Weighted clusters for the spin-1/2 Heisenberg model in a field on the pendant-spin body-centred cubic lattice, J = (1, 1), h = 1.5

Spins 1/2 sit on the infinite body-centred cubic lattice with one extra site hanging from every site. Its 3D cell has two sites (A, B), and A(1,0,0) is A shifted by (1,0,0) cells. Each cell's five bonds form two symmetry classes:
class 1, J₁ = 1: A–A(1,0,0), A–A(0,1,0), A–A(0,0,1), A–A(1,1,1) (making a connected net)
class 2, J₂ = 1: A–B (to the pendant sites, making dimers)
H = Σ J Sᵢ·Sⱼ − h Σ Sᶻᵢ counts each bond once, with h = 1.5 and ħ = 1. Bound the ground-state energy per site, e.

Bounds are rounded outwards (lower ones down, upper ones up). Gaps and percentages come from the printed numbers.

Let c₁, c₂ be the means of ⟨S·S⟩ over each class and m(A), m(B) those of ⟨Sᶻ⟩ over each letter's sites. Then e = 2c₁ + 0.5 c₂ − 0.75 m(A) − 0.75 m(B). Let each bond take the field (1/6)|J| from an A site and 1.5 |J| from a B site. One bond splits by its total Sᶻ, with levels −0.75, 0.25, 1/12, 5/12 in class 1; −13/12, 7/12, −7/12, 13/12 in class 2. Term by term, e ≥ −2 × 0.75 − (1/2) × 13/12 > −2.0417.

Any state bounds e from above. These repeat a unit along the given cell vectors, perhaps with commuting or disjoint gates on top, so that interval arithmetic can evaluate them on the infinite lattice.
optimized unit | repeated by | e ≤
four unentangled spins | (1,1,0) (1,0,1) (0,1,1) | −0.9114
four spins with 10 commuting gates exp(−iθSᶻSᶻ), one a bond, in local axes | (1,1,0) (1,0,1) (0,1,1) | −0.9808
one 16-site cluster | (2,2,2) (1,0,−1) (0,2,0) | −0.9471
one 16-site cluster joined by two 4-site gates | (2,2,2) (1,0,−1) (0,2,0) | −0.9640

For Anderson's cluster bound, spread one cell's total couplings, 4 for c₁, 1 for c₂, −1.5 for m(A) and −1.5 for m(B), over the matching terms in a cluster, to make an operator W. Averaged over its symmetry copies, ⟨W⟩ = 2e in the ground state, so e ≥ λ/2 for its lowest eigenvalue λ. The weights can be tuned, and other terms added with weights that cancel over equivalent places, since neither changes that average. These are six of 41 clusters tried with tuned weights, each the best trade-off of bound and simplicity in its size range, except III, picked as a weaker contrast:
I, a class-2 bond with three of its eight neighbours: A, B, A(0,−1,0), A(0,0,−1), A(1,1,1)
II, A with six of its nine neighbours: A, A(−1,0,0), A(1,0,0), A(0,−1,0), A(0,0,−1), A(1,1,1), B
III, a class-1 square with four of its 26 neighbours: A, A(1,0,0), A(1,1,0), A(0,1,0), A(0,0,−1), A(1,1,1), B, B(1,1,0)
IV, A with eight of its nine neighbours: A, A(−1,0,0), A(0,−1,0), A(0,0,−1), A(1,1,1), A(0,1,0), A(0,0,1), A(−1,−1,−1), B
V, A with its nine neighbours: A, B, A(1,0,0), A(−1,0,0), A(0,1,0), A(0,−1,0), A(0,0,1), A(0,0,−1), A(1,1,1), A(−1,−1,−1)
VI, A with its nine neighbours and three further sites: A, A(−1,0,0), A(1,0,0), A(0,−1,0), A(0,0,−1), A(1,1,1), B, A(0,1,0), A(0,0,1), A(−1,−1,−1), A(−1,−1,0), A(−1,0,−1), A(0,1,1)

The table has certified lower bounds on e, with the number of free weights in brackets. The gap is from a row's best bound to the best trial state's energy, relative to that energy's magnitude, 0.9808.
cluster | sites | bonds by class | equal weights | tuned weights | added pair terms | added three-site terms | gap | seconds
I | 5 | 3+1 | −1.4936 | −1.2435 (1) | none free | none free | 27% | 0.2
II | 7 | 5+1 | −1.4450 | −1.1154 (5) | −1.1154 (15) | −1.1154 (38) | 14% | 0.6
III | 8 | 8+2 | −1.3559 | −1.1616 (1) | −1.1570 (3) | −1.1538 (6) | 18% | 1
IV | 9 | 7+1 | −1.4297 | −1.0609 (5) | −1.0609 (19) | −1.0609 (76) | 8.2% | 0.9
V | 10 | 8+1 | −1.4257 | −1.0441 (1) | none free | none free | 6.5% | 2
VI | 13 | 20+1 | −1.3284 | −1.0431 (11) | −1.0380 (49) | not run | 5.8% | 15
On VI, tuned weights close 82% of the gap from −1.3284 and added pair terms 1.5%. The 7 sites of II beat the 8 of III by 0.0384.

Number the sites of V from 1 to 10. Each row's terms share its weight evenly.
for | terms | equal weight | mean in a ground state of that W | tuned weight
c₁ | 1–3, 1–4, 1–5, 1–6, 1–7, 1–8, 1–9, 1–10 | 4 | −0.300 | 4
c₂ | 1–2 | 1 | −0.341 | 1
m(A) | 1 | −1/6 | −0.411 | −1.09
m(A) | 3, 4, 5, 6, 7, 8, 9, 10 | −4/3 | 0.491 | −0.41
m(B) | 2 | −1.5 | 0.482 | −1.5
Equal weights let m(A) be −0.411 on site 1 but 0.491 on the equivalent site 3. Tuning gives these two terms the weights −1.1 and −0.051, and both means become 0.054 in a mixture of the tuned W's lowest states. For total Sᶻ = −1, 0, 1, 2, 3, W's lowest levels are −2.0816, −2.0871, −2.0882, −2.0843, −2.0750, and no other sector goes below the least of them. With these rounded weights, interval Cholesky factorization proves W ≥ −2.0882, so e ≥ −1.0441.

The best lower bound is the table's entry for VI with added pair terms, whose certificate isn't printed. So −1.0380 ≤ e ≤ −0.9808, which is 0.0694 to 0.1266 below the unentangled state's −0.9114.
uncertified mean | optimum of cluster VI | best trial state | difference × coefficient in e
c₁ | −0.3017 | −0.2738 | 0.0558
c₂ | −0.0953 | −0.0875 | 0.0039
m(A) | 0.0463 | 0.0519 | −0.0042
m(B) | 0.4697 | 0.4673 | 0.0018
The last column adds up to 0.0573, which differs from cluster VI's gap of 0.0572 owing to rounding.

Retuning cluster V, without added terms, at other values of h gives these bounds, beside its uncertified means:
h | e ≥ | c₁ | c₂ | m(A) | m(B)
0 | −0.7772 | −0.29 | −0.41 | 0.00 | 0.00
0.5 | −0.8220 | −0.30 | −0.30 | 0.005 | 0.32
1 | −0.9218 | −0.30 | −0.18 | 0.03 | 0.43
2 | −1.1786 | −0.30 | −0.06 | 0.08 | 0.48
2.5 | −1.3225 | −0.28 | −0.02 | 0.11 | 0.49
3.5 | −1.6364 | −0.25 | 0.04 | 0.17 | 0.49
Used as a trial state at another h, the original ground state has energy e + (−0.5 m(A) − 0.5 m(B))(h − 1.5), which can't be below that row's bound. Since e ≤ −0.9808, h = 3.5 gives 0.5 m(A) + 0.5 m(B) ≤ (−1.6364 + 0.9808)/(−2) ≤ 0.328 and h = 0.5 gives 0.5 m(A) + 0.5 m(B) ≥ (−0.8220 + 0.9808)/1 ≥ 0.158.